Umbrella motion of dibromochloroborane

Let x measure the pyramidal distortion at B in dibromochloroborane (SMILES ClB(Br)Br), as mass-weighted distance from planarity along a relaxed path, in units of 1.5 √u Å. In cm⁻¹, on the whole line,

H = −7.49 d²/dx² + V, V = 5723x² − 691x⁴ + 131x⁶.

V was fitted to MP2/def2-TZVPP energies for |x| ≤ 1.4 (rms error 1 cm⁻¹); the rounded numbers define H. Bound the lowest even and odd levels, E₀ and E₁, and their difference δ. All claims are about this model, not about experiment.

Bounds, including derived ones and any figure marked "at most", are rounded outwards (lower ones down, upper ones up). Widths, ratios and the percentage come from the printed numbers.

V has a single minimum, at x = 0, with harmonic quantum 414.1. A tangent to V as a function of x² is an oscillator that lies under it:

V ≈ −0.17 + 4811.84x² + (0.025 + 131x²)(x² − 2.6375)².

Dropping the last term gives E₀ ≥ 189.6, from −0.17 + √(7.49·4811.84). That falls short of the best upper bound below by 8.1% of the zero-point energy, 206.4. The tangent at x² = 2.638 gives E₁ ≥ 568.4, from −1.09 + 3√(7.49·4812.19).

Bazley and Fox keep part of what was dropped: R² ≥ RPR for any projector P. For that take

V = −2768.5 + 5700.25x² + (226 + 131x²)(x² − 3.5)².

Its oscillator has states |n⟩ at −2768.5 + 206.627(2n + 1), and R = x² − 3.5 has ⟨n|R|n⟩ = 0.01812(2n + 1) − 3.5 and ⟨n + 2|R|n⟩ = 0.01812√((n + 1)(n + 2)). The rest of V is 226R² + 131(xR)². With P on the first N states of a given parity (in the last square, on x times those), only finitely many levels move. For N = 1, R|0⟩ = −3.482|0⟩ + 0.02563|2⟩ and xR|1⟩ = −0.4639|0⟩ − 0.6457|2⟩ + 0.01195|4⟩, so the even block is

[206.2, 19.1, −0.7; 19.1, −1680.6, −1.0; −0.7, −1.0, −908.8],

with lowest eigenvalue at least −1681; the first unmoved even level is −82.34. The smaller of the two bounds E₀, and is still below the tangent bound. Upper ends in the table are Ritz values in the same N + 2 states.

N | E₀ | E₁ | δ | width/final δ | time
1 | [−1681, 207] | [−1270, 618] | [−1477, 2299] | 9.2 | 8 ms
2 | [−807, 207] | [−398, 618] | [−605, 1425] | 4.9 | 8 ms
3 | [61, 207] | [468, 618] | [261, 557] | 0.72 | 8 ms
4 | [206.367696679, 206.367696709] | [617.76944097, 617.76944118] | [411.40174, 411.40175] | 2.4×10⁻⁸ | 9 ms
5 | [206.367696707, 206.367696709] | [617.769441172, 617.769441174] | [411.40174, 411.40175] | 2.4×10⁻⁸ | 9 ms

The two brackets separate at N = 3. At N = 2 the lower bound on E₀ is off by at most 1100 and the upper one by at most 0.64. The last row also gives E₂ in [1026.5285, 1026.5286] and E₃ in [1432.6968, 1432.6969]. So the fundamental of dibromochloroborane is 0.9935 times the harmonic one, and the next spacing, in [408.75905, 408.75916], is provably smaller than δ.

With the same V and other masses, and R chosen afresh for each:

change | kinetic coefficient | N | E₀ | δ | lower end/411.40174
half the mass | 14.98 | 4 | [291.460, 291.461] | [580.27, 580.28] | 1.41
a quarter of the mass | 29.96 | 4 | [411.420, 411.421] | [817.61, 817.62] | 1.99

Gaps and ratios use the printed bounds unless stated. Intermediate decimals and uncertified values are each rounded from full precision. The final bounds are the row N = 5, and the worked block is the row N = 1.